Onsager's bound for 40 ions in a round harmonic trap

40 classical point ions move in three dimensions, each of charge q = 1. A pair at distance r has the energy qq′/r, and the trap gives each particle ρ²/2, where ρ is its distance from the centre. A charge 5 of the same sign is fixed at the centre. Enclose the lowest energy E₀.

Bounds are rounded outwards (lower ones down, upper ones up). Gaps come from the printed bounds.

Onsager's idea is to smear each charge over a ball of radius a. By Newton's theorem that can only lower the repulsions, and it adds the self-energy 3q²/(5a). The result is a charged fluid, whose energy is convex in its density, so it can't lie below the fluid's equilibrium.

The fluid. A layer that encloses the charge y balances at ρ³ = y, and adds (3/2)(y²)^(1/3) per unit charge, whose integral is 0.9(y⁵)^(1/3). Here y runs from 5 to 45, so ρ runs from 1.71 to 3.5569 and the energy is 499.227.

Smearing also raises a particle's trap energy by (3/10)qa². The two costs are least at a³ = q, when the ball has the fluid's density, and then total 0.9q²/a. So a = 1, and with the unrounded a each particle costs 0.9. Subtracting 36.000 gives E₀ ≥ 463.227.

The best of 300 numerical descents gives 463.227 ≤ E₀ ≤ 464.162. Its particles lie at these ρ:
fluid | crystal | 2a | median distance to the nearest particle
1.71–3.56 | 40 at 2.76–2.81 | 2.00 | 1.55

Overlapping balls account for 23.6% of the gap (uncertified, from unrounded values): 114 pairs within 2.00, the closest at 1.53. The rest is the smeared crystal's energy above the fluid's. Relative to the correlation energy, 35.07, by which the crystal undercuts the 499.227 of the fluid, the gap is 2.7%. Other shapes, each at its best size, do no better:
smearing | lower bound | gap
hollow spheres | 461.42 | 7.8%
Gaussian clouds | 462.00 | 6.2%

By the virial theorem the trap holds a third of E₀, so in any ground state its energy is between 154.409 and 154.721, and the root-mean-square ρ between 2.7785 and 2.7814.